A Peierls distortion of the spinless t–V model on a chain with four-rings, hexagons and eight sites per cell at n = 1/2

Spinless fermions move on an infinite one-dimensional lattice with sites A, B, C, D, E, F, G and L in each cell. Each cell's bonds, with the far end's cell offset in brackets, are of four types:
  α: A–C, E–G
  β: A–D, A–L, E–L, E–D(1)
  γ: B–C, F–G
  δ: B–G, C–F, F–C(1), G–B(1)
Coordination numbers are 3 for A, B, E and F, 4 for C and G, and 2 for D and L.

  H = Σ_bonds [−t T_ij + V q_i q_j],

with T_ij = c†_i c_j + h.c. and q_i = n_i − ½. Here t = 1 and V = 6. There are n = 1/2 fermions per site, or 4 per cell, and e is the ground-state energy per site. A static distortion multiplies t by 1 + u on B–G and C–F, and by 1 − u on F–C(1) and G–B(1), at an elastic cost Ku² per site, with |u| ≤ 1. For which K does the minimum of Φ = e(u) + Ku² provably lie at u ≠ 0, and where?

Bounds on e, Φ and |u| are rounded outwards (lower ones down, upper ones up), and the limits on K down. Gaps come from the printed numbers.

Lower bounds come from Anderson's argument. In a symmetry-averaged state equivalent terms have equal means, so one cell of H has the same mean as any cluster operator h with the same total coefficient for each type of term. That mean is at least the lowest level of h over all particle numbers, or the sum of these if several clusters share h. The equivalent sites are A ~ E, B ~ F, C ~ G and D ~ L. At u ≠ 0 only the symmetries that keep the distortion count, so some types split. The coefficients are optimized on the sites A0 B0 C0 D0 F0 L0 (I) and B0 C0 F0 G0 B1 C1 (II), and then on A0 B0 C0 E0 F0 G0 L0 A1 B1 C1 D1 F1 G1, there with T_ij and q_i q_j allowed on further pairs, in 21 s a point. Sites are named by position, so B1 is site B of cell 1. Upper bounds are from matrix-product states of bond dimension up to 56. The gap between the two is given relative to the energy 2.3697 that the undistorted trial state gains over uncorrelated sites, filled at random. These have energy 0.

At u = 0, with sites numbered from 1 as listed, the coefficients on six sites round to
  h on I = −2 T_13 − 4(T_14 + T_16)/2 − 0.39 T_23 − 0.52 T_35 + 12 q_1 q_3 + 24(q_1 q_4 + q_1 q_6)/2 − 0.05 q_2 q_3 + 1.05 q_3 q_5.
  h on II = −0.72(T_12 + T_56)/2 − 0.89 T_34 − 1.74(T_14 + T_45)/2 − 1.74(T_23 + T_36)/2 − 7.1(q_1 q_2 + q_5 q_6)/2 + 19.15 q_3 q_4 + 11.48(q_1 q_4 + q_4 q_5)/2 + 11.47(q_2 q_3 + q_3 q_6)/2.
With 0, 1, 2, … fermions the lowest levels are about 9.25, −9.69, −10.249, −10.250, −10.249, −9.69, 9.25 on I; 8.75, −7.55, −8.46, −9.192, −8.46, −7.55, 8.75 on II. The proved minima give e ≥ [−10.2498 − 9.1916]/8 ≥ −2.4302.

At u = 0.5, the coefficients on six sites round to
  h on I = −2 T_13 − 2 T_14 − 2 T_16 − 0.53 T_23 − 0.6 T_35 + 12 q_1 q_3 + 12 q_1 q_4 + 12 q_1 q_6 − 0.08 q_2 q_3 + 4.04 q_3 q_5.
  h on II = −0.35 T_12 − 0.84 T_34 − 0.28 T_56 − 1.2 T_14 − 1.2 T_23 − 0.5 T_36 − 0.5 T_45 + 0.02 q_1 q_2 + 17.44 q_3 q_4 − 5.38 q_5 q_6 + 3.99 q_1 q_4 + 3.97 q_2 q_3 + 6 q_3 q_6 + 6 q_4 q_5.
The levels are about 9.99, −8.99, −10.993, −10.992, −10.993, −8.99, 9.99 on I; 8.01, −6.67, −8.466, −8.465, −8.466, −6.67, 8.01 on II. The proved minima give e ≥ [−10.9932 − 8.4658]/8 ≥ −2.4324. A separate certificate, not shown, has less rounded coefficients, and its own minima over all particle numbers give −2.4322.

The table's other lower bounds, including all those on 13 sites, come from separate certificates that are not shown. Unless stated otherwise, what follows uses the better lower bound in each row.
u | lower bound, 6 sites | lower bound, 13 sites | upper bound | gap
0 | −2.4302 | −2.3706 | −2.3697 | 0.038%
0.1 | −2.4302 | −2.3710 | – | –
0.2 | −2.4302 | −2.3720 | −2.3711 | 0.038%
0.3 | −2.4303 | −2.3737 | −2.3727 | 0.042%
0.4 | −2.4309 | −2.3760 | −2.3750 | 0.042%
0.5 | −2.4322 | −2.3790 | −2.3780 | 0.042%
0.6 | −2.4343 | −2.3827 | −2.3817 | 0.042%
0.8 | −2.4411 | −2.3920 | −2.3909 | 0.046%
1 | −2.4532 | −2.4040 | – | –

The lattice distorts if some trial state has Φ below the lower bound at u = 0:
  u = 0.2: (−2.3706 + 2.3711)/0.2² proves it for K < 0.012
  u = 0.3: (−2.3706 + 2.3727)/0.3² proves it for K < 0.023
  u = 0.4: (−2.3706 + 2.3750)/0.4² proves it for K < 0.027
  u = 0.5: (−2.3706 + 2.3780)/0.5² proves it for K < 0.029
  u = 0.6: (−2.3706 + 2.3817)/0.6² proves it for K < 0.030
  u = 0.8: (−2.3706 + 2.3909)/0.8² proves it for K < 0.031
So u ≠ 0 for every K < 0.031. The bound from six sites would prove nothing. If the trial energy at u = 0 were exact, the limit would be 0.035.

A symmetry reverses u, and e is concave in u since H is linear in it. So between grid points e lies above the chords of the lower bounds. At K = 0.025 the best trial state has Φ ≤ −2.3909 + 0.025 × 0.8² ≤ −2.3749.
range of u | slope of the chord | Φ is at least | verdict
0 to 0.1 | −0.004 | −2.3708 | excluded
0.1 to 0.2 | −0.01 | −2.3710 | excluded
0.2 to 0.3 | −0.017 | −2.3715 | excluded
0.3 to 0.4 | −0.023 | −2.3720 | excluded
0.4 to 0.5 | −0.03 | −2.3728 | excluded
0.5 to 0.6 | −0.037 | −2.3737 | excluded
0.6 to 0.8 | −0.0465 | −2.3760 | possible
0.8 to 1 | −0.06 | −2.3790 | possible
Solving for the crossings, and rounding outwards, leaves 0.68 ≤ |u| ≤ 1.

At K = 0.017, u = 0.8 gives Φ ≤ −2.3800, which leaves 0.74 ≤ |u| ≤ 1. At K = 0.05, u = 0 gives Φ ≤ −2.3697, which leaves |u| ≤ 0.26. At K = 0.2, u = 0 gives Φ ≤ −2.3697, which leaves |u| ≤ 0.08.